Bazley's bounds for two charged anyons with statistics parameter 2/5 in a trap

Two anyons in a plane gain the phase exp(iπα), α = 2/5, on exchange, and their wavefunction vanishes at contact. They have H = ½(p₁² + p₂² + r₁² + r₂²) + V in oscillator units, with V = 3/r at distance r. E is the lowest level with relative angular momentum α and an unexcited centre of mass.

Bounds are rounded outwards (lower ones down, upper ones up). Gaps and other percentages come from the printed numbers.

Write the state as f(r) times the free r^(2/5) exp(−r²/4). On f, H = 12/5 + K + V, and means ⟨…⟩ have the weight r^(9/5) exp(−r²/2). Here Krᵏ = k rᵏ − k(k + 4/5) rᵏ⁻², so Kr² = −28/5 + 2r². ⟨Krᵏ⟩ = 0 and ⟨r⟩ = μ = √2 Γ(19/10)/Γ(7/5) ≈ 1.532963 give ⟨r⁻¹⟩ = (5/9)μ, ⟨r²⟩ = 14/5, ⟨r³⟩ = (19/5)μ, ⟨r⁴⟩ = 336/25 and ⟨r⁵⟩ = (551/25)μ.

K has eigenfunctions f₀ = 1 and f₁ = 1 − (5/14)r², at 0 and 2, and ⟨f₁²⟩ = ⟨1 − (5/7)r² + (25/196)r⁴⟩ = 1 − 2 + 12/7 = 5/7. If P projects on the first n, Schwarz's inequality gives Bazley's V ≥ P(PV⁻¹P)⁻¹P. K plus this smaller operator is an n × n matrix with all other levels untouched, so its levels are lower bounds. V⁻¹ = r/3 needs
⟨f₀|r|f₀⟩ = ⟨r⟩ = μ
⟨f₀|r|f₁⟩ = ⟨r − (5/14)r³⟩ = μ − (19/14)μ = −(5/14)μ
⟨f₁|r|f₁⟩ = ⟨r − (5/7)r³ + (25/196)r⁵⟩ = μ − (19/7)μ + (551/196)μ = (215/196)μ.
Normalized, V⁻¹ ≈ [[0.5110, −0.2159], [−0.2159, 0.7847]], which is inverted before rounding.
n = 1 gives the level 3/(μ) ≈ 1.957 < 2, so E − 12/5 ≥ 1.956.
For n = 2, inverting and adding K gives [[2.214, 0.609], [0.609, 3.442]], with lowest eigenvalue 2.828 − √(0.614² + 0.609²) ≈ 1.963 < 4, so E − 12/5 ≥ 1.963.

From above, ⟨1/r − (5/14)r⟩ = (5/9)μ − (5/14)μ = (25/126)μ and ⟨1/r − (5/7)r + (25/196)r³⟩ = (5/9)μ − (5/7)μ + (95/196)μ = (575/1764)μ give the Ritz matrix [[2.5549, 1.0797], [1.0797, 4.0987]], with lowest eigenvalue 3.3268 − √(0.7719² + 1.0797²) ≈ 2.000. Here are the bounds on E − 12/5, with gaps relative to V's shift of this level, about 1.98.
n | lower | upper | gap
1 | 1.956 | 2.555 | 30%
2 | 1.963 | 2.000 | 1.9%
4 | 1.972 | 1.988 | 0.81%
8 | 1.9773 | 1.9839 | 0.33%
16 | 1.9797 | 1.9828 | 0.16%
32 | 1.9809 | 1.9824 | 0.076%
The last step divides the gap by 0.16/0.076 ≈ 2.1 ≈ 2^1.1, and 86% of the rest is the lower bound's, measured from the middle of the final enclosure. Even functions miss the cusp f′(0)/f(0) = 5/3. Inner projections and Rayleigh–Ritz on 4 powers of r, odd ones included (10 ms), give 1.9821878082 ≤ E − 12/5 ≤ 1.9821878127. Altogether 4.3821878082 ≤ E ≤ 4.3821878127.